Frenkel–Kontorova chain in the potential (1 − cos x) + 0.8(1 − cos 2x)

An infinite classical chain has atoms at real positions xᵢ, measured as phases of the substrate (radians in H), and H = Σ [W(xᵢ₊₁ − xᵢ) + V(xᵢ)], with W(d) = (d − a)²/2 and V(x) = (1 − cos x) + 0.8(1 − cos 2x). Bound the least energy per site, E₀, over all configurations and mean spacings, for a = 35°, 60°, 80°, 120°, 135° and 155°.

Bounds are rounded outwards (lower ones down, upper ones up). Gaps come from the printed bounds.

Give the link from x to y the energy W(y − x) + (V(x) + V(y))/2 + u(y) − u(x). For any bounded u the last two terms telescope, so the cheapest link bounds E₀ from below. The symmetry (x, y) → (−y, −x) allows an odd u, so take u = Σ bₘ sin mx, with m = 1 to n. A linear program chooses the bₘ, and interval arithmetic on a refined grid, with a bound on the curvature between its points, proves each minimum. By periodicity only |y − x − a| ≤ π matters.

For a = 35°, the trial state, from a search of periodic ones, has every x = 0°. It gives E₀ ≤ 0.18658, while states with mean steps of 51.4° and 60° lie 482% and 562% higher (such comparisons use unrounded energies, and omit rivals with periods over 7 sites, which can lie closer or slightly lower). With u = 0 a cheapest link runs from about −9° to 9°, and changes sin x by 0.31, which a chain cannot do on average. Percentages are relative to the upper bound.

n | bₘ | lower bound | gap
0 | – | 0.0952 | 49%
1 | 0.6 | 0.18654 | 0.021%

For a = 60°, the trial state has every x = 0°. It gives E₀ ≤ 0.54832, while states with mean steps of 51.4° and 60° lie 92% and 108% higher. With u = 0 a cheapest link runs from about −15° to 15°, and changes sin x by 0.52.

n | bₘ | lower bound | gap
0 | – | 0.278 | 49%
1 | 1.06 | 0.54827 | 0.0091%

For a = 80°, the trial state has every x = 0°. It gives E₀ ≤ 0.97478, while states with mean steps of 51.4° and 60° lie 20% and 23% higher. With u = 0 a cheapest link runs from about −20° to 20°, and changes sin x by 0.68.

n | bₘ | lower bound | gap
0 | – | 0.491 | 50%
1 | 1.1 | 0.9532 | 2.2%
2 | 1.15, 0.12 | 0.97476 | 0.0021%

For a = 120°, the trial state takes x = 26.8°, 180°, 333.2° and repeats 360° further on, a mean step of 120°. It gives E₀ ≤ 1.29089, while states with mean steps of 102.9° and 144° lie 7.0% and 7.1% higher. With u = 0 a cheapest link runs from about −32° to 32°, and changes sin x by 1.1.

n | bₘ | lower bound | gap
0 | – | 1.078 | 16%
1 | 0.2 | 1.2381 | 4.1%
2 | 0.3992, −0.1076 | 1.28992 | 0.075%

For a = 135°, the trial state takes x = 1.1°, 180°, 358.9°, 533°, 692°, 748°, 907° and repeats 1080° further on, a mean step of 154.3°. It gives E₀ ≤ 1.30748, while states with mean steps of 144° and 180° lie 0.0062% and 0.072% higher. With u = 0 a cheapest link runs from about 9° to 162°, and changes sin x by 0.15.

n | bₘ | lower bound | gap
0 | – | 1.126 | 14%
1 | 0.1 | 1.135 | 13%
2 | 0.22, −0.19 | 1.2426 | 5.0%
3 | 0.5597, −0.2236, −0.1455 | 1.2698 | 2.9%
5 | not listed | 1.29909 | 0.64%
8 | not listed | 1.30681 | 0.051%

For a = 155°, the trial state takes x = 0°, 180° and repeats 360° further on, a mean step of 180°. It gives E₀ ≤ 1.09520, while states with mean steps of 154.3° and 144° lie 14% and 20% higher. With u = 0 a cheapest link runs from about 5° to 170°, and changes sin x by 0.086.

n | bₘ | lower bound | gap
0 | – | 1.0396 | 5.1%
1 | 0.07 | 1.0421 | 4.8%
2 | 0, −0.21 | 1.09511 | 0.0082%

The lower bounds took 4 s.